First hole band in a continuum model of WSe₂/MoSe₂ at 2.5°

Take a moiré period of 7.6 nm and a mass of 0.43 mₑ, rounded so that a wave p = (h, j), in reciprocal vectors 60° apart, costs 81|p|² = 81(h² + hj + j²) meV. Summing over g = (1, 0), (−1, 1), (0, −1), and with illustrative couplings, one valley's holes see −10 Σ cos(g·r + 95°). K is (1/3, 1/3). With bands E₁(k) ≤ E₂(k) ≤ …, bound the first one's width W and the gap Δ = min E₂ − max E₁.

Bounds not marked as approximate are rounded outwards (lower ones down, upper ones up), scaled squared distances up and margins down. Percentages and bounds on W and Δ come from the printed numbers.

The potential is at least −27.2, so H ≥ 81|p|² − 27.2. Using that on the waves beyond a cutoff, in the Schur complement, gives a lower matrix to set against Ritz's. At Γ and ±K, combine each wave with its turns by 120°, which takes (1, 0) to (−1, 1), and by 240°, weighted by 1, ωᵐ and ω²ᵐ, with ω = exp(2πi/3). H conserves this rotation index m, and the waves with |p|² ≤ 1/3 give these small matrices:

k | m | diagonal entry | lowest level ≤ | with more waves
Γ | 0 | 0 | 0 | [−2.0, −1.9]
Γ | 1 | – | – | [75.5, 75.6]
Γ | 2 | – | – | [75.5, 75.6]
K | 0 | 27 − 10 cos 95° ≈ 27.87 | 27.9 | [27.5, 27.6]
K | 1 | 27 − 10 cos 215° ≈ 35.19 | 35.2 | [33.9, 34.0]
K | 2 | 27 − 10 cos 335° ≈ 17.94 | 18.0 | [16.6, 16.7]

Time reversal gives −K the levels of K, with m = 1 and 2 exchanged. In the whole zone |k| ≤ 1/√3, and one lower matrix serves for all levels below 73 if the omitted waves lie higher:

waves | omitted waves at least | upper − lower for E₁ and E₂ at the corners
13 | 81(√4 − 1/√3)² − 27.2 ≈ 137 | up to about 0.45
19 | 81(√7 − 1/√3)² − 27.2 ≈ 319 | up to about 0.0015

The symmetry k → −k, the rotations and a mirror with complex conjugation leave 1/12 of the zone, a triangle with corners Γ = (0, 0), M = (1/2, 0) and K = (1/3, 1/3). Cut it into cells, and let μ ≤ E₁ be the lower matrix's least eigenvalue. For any point c, μ − 81|k − c|² is concave in k, so its least value at the corners bounds the whole cell. With rounded entries, four triangles give E₁ ≥ −2.1:

corners | μ there | c | 81 × squared distance to c | least difference
Γ, (1/4, 0), (1/12, 1/12) | −2.0, 2.8, −0.4 | (0.01, 0) | 0.1, 4.7, 1.5 | −2.1
(1/12, 1/12), (1/4, 0), (1/6, 1/6) | −0.4, 2.8, 4.4 | (1/12, 1/12) | 0, 1.7, 1.7 | −0.4
(1/6, 1/6), M, K | 4.4, 13.1, 16.6 | (1/6, 1/6) | 0, 6.8, 6.8 | 4.4
(1/4, 0), M, (1/6, 1/6) | 2.8, 13.1, 4.4 | (1/4, 0) | 0, 5.1, 1.7 | 2.7

From above, freeze each cell's lowest state at its centre. Its energy is convex in k, so the corners prove E₁ ≤ 20.4:

corners | frozen state's energy there
Γ, M, (1/6, 1/6) | −1.4, 17.3, 4.5
(1/6, 1/6), (1/3, 1/12), (1/4, 1/4) | 4.6, 9.0, 12.0
(1/4, 1/4), (1/3, 1/12), K | 11.9, 9.7, 20.4
(1/3, 1/12), M, K | 10.5, 14.2, 19.8

E₂ is bounded from below like E₁, after adding to the lower matrix a large multiple of the projector on the centre's lowest state, which has rank one. Conversely, E₁ ≤ −1.9051 at Γ, E₁ ≥ 16.6996 at K and E₂ ≤ 23.8773 at M, so Δ ≤ 7.1777 and W ≥ 18.6047. The slack is the distance to that, as a share of it. Now bisect the worst cell repeatedly, each half keeping its parent's bound if that is better. Here the corner values and distances aren't rounded.

triangles, at most | min E₁ ≥ | max E₁ ≤ | min E₂ ≥ | W ≤ | slack | time
4 | −2.0 | 20.4 | 21.0 | 22.4 | 20% | 80 ms
16 | −1.91 | 16.87 | 23.74 | 18.78 | 0.94% | 0.2 s
64 | −1.9099 | 16.7008 | 23.8765 | 18.6107 | 0.032% | 0.7 s

So 18.6047 ≤ W ≤ 18.6107 and 7.1757 ≤ Δ ≤ 7.1777 meV. The band is isolated, with Δ/W ≥ 0.38, and has m = 0, 2 and 1 at Γ, K and −K.

As the amplitude varies from its 10 meV, these are the lowest state's m and the least margin by which it lies below the next:

amplitude | Γ | K | −K
2 | 0, by 79 | 2, by 2.0 | 1, by 2.0
6 | 0, by 75 | 2, by 6.3 | 1, by 6.3
20 | 0, by 72 | 2, by 23 | 1, by 23
60 | 0, by 96 | 2, by 75 | 1, by 75